Power iteration with two-sided bounds for hard-core bosons on an open chain of four sites

The bonds ⟨ij⟩ are 1–2, 2–3, 3–4. N bosons, at most one to a site, have H = Σ [V nᵢnⱼ − t(bᵢ†bⱼ + bⱼ†bᵢ)]. Enclose the lowest eigenvalue E₀ for
  (a) N = 2; t = 1; V = 2
  (b) N = 2; t = 3; V = 4
  (c) N = 2; t = 3; V = 1
  (d) N = 2; t = 3 on 2–3 and 2 elsewhere; V = 2 on 2–3 and −1 elsewhere

Bounds are rounded outwards (lower ones down, upper ones up). Percentages come from the rounded numbers as printed.

(a) No off-diagonal element is positive, so by Perron–Frobenius some ground state is nonnegative and has every symmetry. Up to the site permutation (1 4)(2 3), the amplitudes (with their weights) are ψ₁ on 1100 (2), ψ₂ on 1010 (2), ψ₃ on 1001 (1), ψ₄ on 0110 (1). The weight w counts the configurations that share an amplitude. H is symmetric for the squared norm Σ wψ², and ⟨H⟩ = Σ wψ(Hψ)/Σ wψ². On the amplitudes, H acts as
  (Hψ)₁ = 2ψ₁ − ψ₂
  (Hψ)₂ = −ψ₁ − ψ₃ − ψ₄
  (Hψ)₃ = −2ψ₂
  (Hψ)₄ = −2ψ₂ + 2ψ₄

For any positive ψ, E₀ lies between the least and the greatest ratio Hψ/ψ (Collatz–Wielandt), taken entry by entry. A well-chosen constant minus H amplifies the ground state. Apply 2 − H repeatedly, removing common factors. Each row gives valid bounds, rounded outwards, with the first entry that sets each, and the best are kept:
ψ | Hψ | least ratio | greatest ratio
(1, 1, 1, 1) | (1, −3, −2, 0) | −3.0000 (ψ₂) | 1.0000 (ψ₁)
(1, 5, 4, 2) | (−3, −7, −10, −6) | −3.0000 (ψ₁) | −1.4000 (ψ₂)
(5, 17, 18, 10) | (−7, −33, −34, −14) | −1.9412 (ψ₂) | −1.4000 (ψ₁)
(17, 67, 70, 34) | (−33, −121, −134, −66) | −1.9412 (ψ₁) | −1.8059 (ψ₂)
(67, 255, 274, 134) | (−121, −475, −510, −242) | −1.8628 (ψ₂) | −1.8059 (ψ₁)
The last ψ has ⟨H⟩ = −430632/232060 ≤ −1.8556.

Hence −1.8628 ≤ E₀ ≤ −1.8556, a gap of 0.39% of the trial energy's depth below the best unsymmetrized configuration (at 0). Numerically (uncertified) E₀ ≈ −1.85577, so the lower bound has 98% of the slack.

(b) Now
  (Hψ)₁ = 4ψ₁ − 3ψ₂
  (Hψ)₂ = −3ψ₁ − 3ψ₃ − 3ψ₄
  (Hψ)₃ = −6ψ₂
  (Hψ)₄ = −6ψ₂ + 4ψ₄

Apply 5 − H repeatedly:
ψ | Hψ | least ratio | greatest ratio
(1, 1, 1, 1) | (1, −9, −6, −2) | −9.0000 (ψ₂) | 1.0000 (ψ₁)
(4, 14, 11, 7) | (−26, −66, −84, −56) | −8.0000 (ψ₄) | −4.7142 (ψ₂)
(46, 136, 139, 91) | (−224, −828, −816, −452) | −6.0883 (ψ₂) | −4.8695 (ψ₁)
The last ψ has ⟨H⟩ = (−20608 − 225216 − 113424 − 41132)/(4232 + 36992 + 19321 + 8281) ≤ −5.8172.

Hence −6.0883 ≤ E₀ ≤ −5.8172, a gap of 4.7% of the trial energy's depth below the best unsymmetrized configuration (at 0). Numerically E₀ ≈ −5.8323, so the lower bound has 94% of the slack.

(c) Now
  (Hψ)₁ = ψ₁ − 3ψ₂
  (Hψ)₂ = −3ψ₁ − 3ψ₃ − 3ψ₄
  (Hψ)₃ = −6ψ₂
  (Hψ)₄ = −6ψ₂ + ψ₄

Apply 4 − H repeatedly:
ψ | Hψ | least ratio | greatest ratio
(1, 1, 1, 1) | (−2, −9, −6, −5) | −9.0000 (ψ₂) | −2.0000 (ψ₁)
(6, 13, 10, 9) | (−33, −75, −78, −69) | −7.8000 (ψ₃) | −5.5000 (ψ₁)
(57, 127, 118, 105) | (−324, −840, −762, −657) | −6.6142 (ψ₂) | −5.6842 (ψ₁)
The last ψ has ⟨H⟩ = (−36936 − 213360 − 89916 − 68985)/(6498 + 32258 + 13924 + 11025) ≤ −6.4233.

Hence −6.6142 ≤ E₀ ≤ −6.4233, a gap of 3.0% of the trial energy's depth below the best unsymmetrized configuration (at 0). Numerically E₀ ≈ −6.4317, so the lower bound has 96% of the slack.

(d) Now
  (Hψ)₁ = −ψ₁ − 3ψ₂
  (Hψ)₂ = −3ψ₁ − 2ψ₃ − 2ψ₄
  (Hψ)₃ = −4ψ₂
  (Hψ)₄ = −4ψ₂ + 2ψ₄

Apply 4 − H repeatedly:
ψ | Hψ | least ratio | greatest ratio
(1, 1, 1, 1) | (−4, −7, −4, −2) | −7.0000 (ψ₂) | −2.0000 (ψ₄)
(8, 11, 8, 6) | (−41, −52, −44, −32) | −5.5000 (ψ₃) | −4.7272 (ψ₂)
(73, 96, 76, 56) | (−361, −483, −384, −272) | −5.0527 (ψ₃) | −4.8571 (ψ₄)
(653, 867, 688, 496) | (−3254, −4327, −3468, −2476) | −5.0407 (ψ₃) | −4.9831 (ψ₁)
The last ψ has ⟨H⟩ = −15366822/3075556 ≤ −4.9964.

Hence −5.0407 ≤ E₀ ≤ −4.9964, a gap of 1.1% of the trial energy's depth below the best unsymmetrized configuration (at −1). Numerically E₀ ≈ −4.9965, so the lower bound has over 99% of the slack.